Counting the levels of a sum of two powers

In the continuum in three dimensions, H = −∇² + V(r) (ħ = 1, mass ½), with V(r) = r − 15/r. For E = 6, 4 and 0.5, limit the number N(ℓ) of levels below E with angular momentum ℓ, and the total Σ(2ℓ + 1)N(ℓ).

Limits and their constants are rounded outwards to the digits shown (lower ones down, upper ones up), before being turned into whole counts; bounds on q may have an extra margin. The tables' limits and the percentages come from the printed numbers.

In t = ln r, N(ℓ) counts the levels of −d²/dt² − q below −λ², where λ = ℓ + ½ and q = r²(E − V). At E = 6, q = 15r + 6r² − r³, which peaks at r ≈ 5.0 and vanishes at 7.90. As q ≤ 100.01 ≤ 10.5², only ℓ ≤ 9 can count (Hardy). Each nodal interval needs its own share of ∫q₊^p dt, where q₊ = max(q, 0) (Bargmann for p = 1, otherwise Glaser–Martin–Grosse–Thirring):
∫q₊ dt ≈ 141.384, times 1/2, gives N ≤ 70.70/λ
∫q₊² dt ≈ 9111.2, times 3/16, gives N ≤ 1709/λ³
∫q₊⁴ dt ≈ 6.1607×10⁷, times 945/8192, gives N ≤ 7107000/λ⁷
∫√q₊ dt ≈ 23.704, times 2/π, gives N ≤ 15.10, as V is monotonic (Calogero–Cohn)
Solvable wells in t, with y ∝ r^b, give both limits. Morse's c + A(2y − y²) has ⌈(√A − √(λ² − c))/|b| − ½⌉ levels. A negative count means none. Interval arithmetic proves:
(a) Aimed at ℓ = 6, y = (r/4.7)^(3/2) allows q ≥ −13.04 + 110(2y − y²), so N ≥ ⌈6.492 − 2√(λ² + 13.04)/3⌉.
(b) Aimed at ℓ = 0, y = (r/4.3)^(3/2) allows q ≥ −0.06 + 86(2y − y²), so N ≥ ⌈5.682 − 2√(λ² + 0.06)/3⌉.
(c) Aimed at ℓ = 6, y = (r/5)^(3/2) allows q ≤ 3.45 + 97(2y − y²), so N ≤ ⌈6.066 − 2√(λ² − 3.45)/3⌉ for λ² > 3.45.
(d) Aimed at ℓ = 0, y = (r/5)^(5/4) allows q ≤ 0.14 + 100(2y − y²), so N ≤ ⌈7.500 − 4√(λ² − 0.14)/5⌉.
The table has the three integral limits that depend on λ, which are to be rounded down, and the lettered ones, which are to be rounded up. Then come the range that all the limits prove, Calogero and Cohn's included, and the true N from a validated node count.
ℓ | p=1 | p=2 | p=4 | (a) | (b) | (c) | (d) | proved | N
0 | 141.4 | 13700 | 910000000 | 4.06 | 5.31 | none | 7.24 | 6–8 | 7
1 | 47.2 | 507 | 416000 | 3.88 | 4.66 | none | 6.34 | 5–7 | 6
2 | 28.3 | 110 | 11700 | 3.56 | 4.007 | 4.96 | 5.53 | 5 | 5
3 | 20.2 | 39.9 | 1110 | 3.13 | 3.34 | 4.09 | 4.72 | 4–5 | 5
4 | 15.8 | 18.8 | 191 | 2.64 | 2.67 | 3.34 | 3.92 | 3–4 | 4
5 | 12.9 | 10.3 | 46.7 | 2.10 | 2.01 | 2.62 | 3.12 | 3 | 3
6 | 10.9 | 6.23 | 14.5 | 1.53 | 1.34 | 1.92 | 2.31 | 2 | 2
7 | 9.43 | 4.06 | 5.33 | 0.94 | 0.67 | 1.23 | 1.51 | 1–2 | 2
8 | 8.32 | 2.79 | 2.22 | 0.33 | 0.01 | 0.54 | 0.71 | 1 | 1
9 | 7.45 | 1.994 | 1.02 | −0.29 | −0.66 | −0.14 | −0.09 | 0 | 0
The total, 227, is bracketed by 6 + 15 + 25 + 28 + 27 + 33 + 26 + 15 + 17 = 192 and 8 + 21 + 25 + 35 + 36 + 33 + 26 + 30 + 17 = 231. For ℓ ≤ 9, Bargmann alone allows 1363, and all the integrals 676. Numerically, as λ rises from ½, N drops at λ ≈ 1.10, 2.27, 3.55, 4.90, 6.32, 7.77 and 9.25. These have Σλ ≈ 35.16 and Σλ³ ≈ 1688, which are 50% and 99% of their Lieb–Thirring limits, 70.70 and 1709.

At E = 4, q = 15r + 4r² − r³, which peaks at r ≈ 3.9 and vanishes at 6.36. As q ≤ 60.04 ≤ 8.5², only ℓ ≤ 7 can count. The integrals are about 90.546, 3495.1, 8488200 and 19.485, so N ≤ 45.28/λ, 655.4/λ³, 979200/λ⁷ and 12.41.
(a) Aimed at ℓ = 0, y = (r/3.9)^(3/2) allows q ≥ −0.06 + 60(2y − y²), so N ≥ ⌈4.663 − 2√(λ² + 0.06)/3⌉.
(b) Aimed at ℓ = 5, y = (r/3.9)^(3/2) allows q ≤ 9.41 + 51(2y − y²), so N ≤ ⌈4.261 − 2√(λ² − 9.41)/3⌉ for λ² > 9.41.
(c) Aimed at ℓ = 0, y = (r/3.7)^(5/4) allows q ≤ 0.18 + 64(2y − y²), so N ≤ ⌈5.900 − 4√(λ² − 0.18)/5⌉.
ℓ | p=1 | p=2 | p=4 | (a) | (b) | (c) | proved | N
0 | 90.6 | 5250 | 126000000 | 4.29 | none | 5.69 | 5–6 | 6
1 | 30.2 | 195 | 57400 | 3.64 | none | 4.75 | 4–5 | 5
2 | 18.2 | 41.95 | 1610 | 2.98 | none | 3.93 | 3–4 | 4
3 | 12.94 | 15.3 | 153 | 2.32 | 3.14 | 3.13 | 3–4 | 3
4 | 10.1 | 7.20 | 26.3 | 1.65 | 2.07 | 2.32 | 2–3 | 2
5 | 8.24 | 3.94 | 6.44 | 0.99 | 1.22 | 1.52 | 1–2 | 2
6 | 6.97 | 2.39 | 1.998 | 0.32 | 0.45 | 0.72 | 1 | 1
7 | 6.04 | 1.56 | 0.74 | −0.34 | −0.30 | −0.09 | 0 | 0
The total, 115, is bracketed by 5 + 12 + 15 + 21 + 18 + 11 + 13 = 95 and 6 + 15 + 20 + 28 + 27 + 22 + 13 = 131.

At E = 0.5, q = 15r + 0.5r² − r³, which peaks at r ≈ 2.4 and vanishes at 4.13. As q ≤ 25.06 ≤ 5.5², only ℓ ≤ 4 can count. The integrals are about 42.733, 694.04, 293860 and 13.934, so N ≤ 21.37/λ, 130.2/λ³, 33900/λ⁷ and 8.88.
(a) Aimed at ℓ = 0, y = (r/2.4)^(3/2) allows q ≥ 25(2y − y²), so N ≥ ⌈17/6 − 2λ/3⌉.
(b) Aimed at ℓ = 3, y = (r/2.4)^(5/4) allows q ≤ 1.23 + 24(2y − y²), so N ≤ ⌈3.420 − 4√(λ² − 1.23)/5⌉ for λ² > 1.23.
(c) Aimed at ℓ = 0, y = r/2.4 allows q ≤ 0.06 + 25(2y − y²), so N ≤ ⌈4.500 − √(λ² − 0.06)⌉.
ℓ | p=1 | p=2 | p=4 | (a) | (b) | (c) | proved | N
0 | 42.8 | 1050 | 4340000 | 2.50 | none | 4.07 | 3–5 | 4
1 | 14.3 | 38.6 | 1990 | 1.83 | 2.62 | 3.03 | 2–3 | 3
2 | 8.55 | 8.34 | 55.6 | 1.16 | 1.63 | 2.02 | 2 | 2
3 | 6.11 | 3.04 | 5.27 | 0.50 | 0.77 | 1.01 | 1 | 1
4 | 4.75 | 1.43 | 0.91 | −0.17 | −0.06 | 0.01 | 0 | 0
The total, 30, is bracketed by 3 + 6 + 10 + 7 = 26 and 5 + 9 + 10 + 7 = 31.